Moment bounds for a ligand-bridged chain of three spin-1 ions, with a hole

The cluster has eight orbitals and nine electrons, with model parameters in eV:
- ions A, B and C: orbitals d₁ and d₂ at ε = −4.4; U = 4, J = 0.8
- ligands L and M: orbital p at ε = −4; U = 4
Each atom has Σ εᵢnᵢ + U Σ nᵢ↑nᵢ↓, plus Kanamori's (U − 5J/2)nᵢnⱼ − 2J Sᵢ·Sⱼ + J(c†ᵢ↑c†ᵢ↓cⱼ↓cⱼ↑ + h.c.) for each pair of its orbitals. The hopping −t Σσ (c†ᵢσ cⱼσ + h.c.) has t = 0.8 for A(d₁)–L(p), B(d₁)–L(p), B(d₁)–M(p) and C(d₁)–M(p).

E(S) is this finite model's lowest energy with total spin S, measured from −29.6 eV, the rounded minimum without hopping. Do high-degree operators on single atoms or bilinears between atoms give the better lower bound?

Bounds are rounded outwards (lower ones down, upper ones up). Gaps and percentages come from the printed numbers, and those marked ≤ are rounded up.

Writing n(s) for n electrons with spin s, the interacting atoms have these lowest energies at and near their fillings:
- A, B and C: 1(1/2) at −4.4; 2(0) at −5.6; 2(1) at −7.2; 3(1/2) at −5.2
- L and M: 0(0) at 0; 1(1/2) at −4; 2(0) at −4

Without hopping, a lowest state has 2(1) on A, 1(1/2) on L, 2(1) on B, 2(0) on M and 2(1) on C, at −7.2 − 4 − 7.2 − 4 − 7.2. With it, numerical eigenvectors give E(1/2) ≤ −1.5699, E(3/2) ≤ −1.5647, E(5/2) ≤ −1.5412 and E(7/2) ≤ −0.7088. For certified lower bounds we minimize ⟨H⟩ over symmetric moments that make ⟨X†Y⟩ positive semidefinite for X and Y in one list for the whole cluster, in a state annihilated by Σnᵢ − 9, by the total Sᶻ − S and S⁺, and by operators that lead to an impossible sector. The list always has 1, c, c† and the bilinears within each atom.

One route adds the bilinears between atoms, which gives the D, Q and G conditions. The other makes each interacting atom's density matrix positive, and adds the spin-½ parts of its cubic operators c†cc and quintic ones c†c†ccc, with adjoints, in which just one orbital, a hopping one, appears an odd number of times. For example, with A's orbitals numbered in order, the commutator of c₁↑ with that atom's energy is −4.4c₁↑ + 4n₁↓c₁↑ + 1.6n₂↑c₁↑ + 2.4n₂↓c₁↑ − 0.8S⁻₂c₁↓ + 0.8c†₁↓c₂↓c₂↑. Spin dressing adds Sᶻc↑ + S⁻c↓, with an ion's spin and another atom's hopping electron.

constraints | moments for each S | seconds | E(1/2) ≥ | E(3/2) ≥ | E(5/2) ≥ | gap/|E(1/2)|
atomic density matrices | 130, 130, 130 | 0.3 | −3.778 | −3.531 | −2.998 | 141%
those + cubic | 264, 264, 264 | 0.5 | −2.058 | −2.031 | −1.817 | 31%
those + cubic + quintic | 484, 484, 484 | 1.4 | −2.056 | −2.029 | −1.809 | 31%
DQG | 438, 438, 438 | 2.0 | −1.806 | −1.738 | −1.5414 | 15%
DQG + atomic density matrices | 448, 448, 448 | 3.4 | −1.803 | −1.734 | −1.5414 | 15%
both routes | 746, 746, 746 | 5.8 | −1.779 | −1.715 | −1.5414 | 13%
both + spin dressing | 1046, 1046, 1046 | 13 | −1.685 | −1.666 | −1.5414 | 7.3%

For the doublet, which hopping takes down to −1.57 eV, the atomic route leaves 2.1 times the gap that DQG does. The trial states put the quartet 5.2 meV above the doublet, but the best bracket on E(3/2) is 101.3 meV wide, so the table doesn't prove that order. These are some uncertified optimal moments for S = 1/2, each rounded on its own, where a hop is Σσ (c†c + h.c.).

mean of | first row | with cubic | DQG | last row | trial state, symmetrized
electrons in A(d₁) | 1.000 | 1.057 | 1.047 | 1.044 | 1.031
electrons in A(d₂) | 1.000 | 1.000 | 1.002 | 1.000 | 1.000
electrons in L(p) | 1.500 | 1.421 | 1.417 | 1.431 | 1.454
electrons in B(d₁) | 1.000 | 1.043 | 1.066 | 1.050 | 1.030
electrons in B(d₂) | 1.000 | 1.000 | 1.002 | 1.000 | 1.000
spin squared on A | 1.984 | 1.850 | 1.855 | 1.852 | 1.884
spin squared on B | 1.984 | 1.748 | 1.712 | 1.673 | 1.667
hop A(d₁)–L(p) | 1.297 | 1.017 | 0.833 | 0.797 | 0.705
hop L(p)–B(d₁) | 1.087 | 0.914 | 0.927 | 0.949 | 0.970
spin product of A and B | −0.743 | −0.611 | −0.435 | −0.331 | −0.104

Scaling every hopping changes the comparison as follows.

S | factor | E(S) ≤ | with cubic | gap | DQG | gap
1/2 | 0.25 | −0.1170 | −0.1940 | 66% | −0.1584 | 35%
1/2 | 0.5 | −0.4486 | −0.672 | 50% | −0.572 | 28%
1/2 | 2 | −4.7536 | −5.433 | 14% | −5.028 | 5.8%
1/2 | 4 | −12.5281 | −13.064 | 4.3% | −12.730 | 1.6%
3/2 | 0.25 | −0.1180 | −0.1918 | 63% | −0.1551 | 31%
3/2 | 0.5 | −0.4507 | −0.664 | 47% | −0.553 | 23%
3/2 | 2 | −4.6990 | −5.372 | 14% | −4.866 | 3.6%
3/2 | 4 | −12.4587 | −12.935 | 3.8% | −12.5378 | 0.63%
5/2 | 0.25 | −0.11837 | −0.1831 | 55% | −0.11838 | ≤0.01%
5/2 | 0.5 | −0.45022 | −0.622 | 38% | −0.45024 | ≤0.01%
5/2 | 2 | −4.46588 | −4.773 | 6.9% | −4.46590 | ≤0.01%
5/2 | 4 | −11.14023 | −11.377 | 2.1% | −11.14024 | ≤0.01%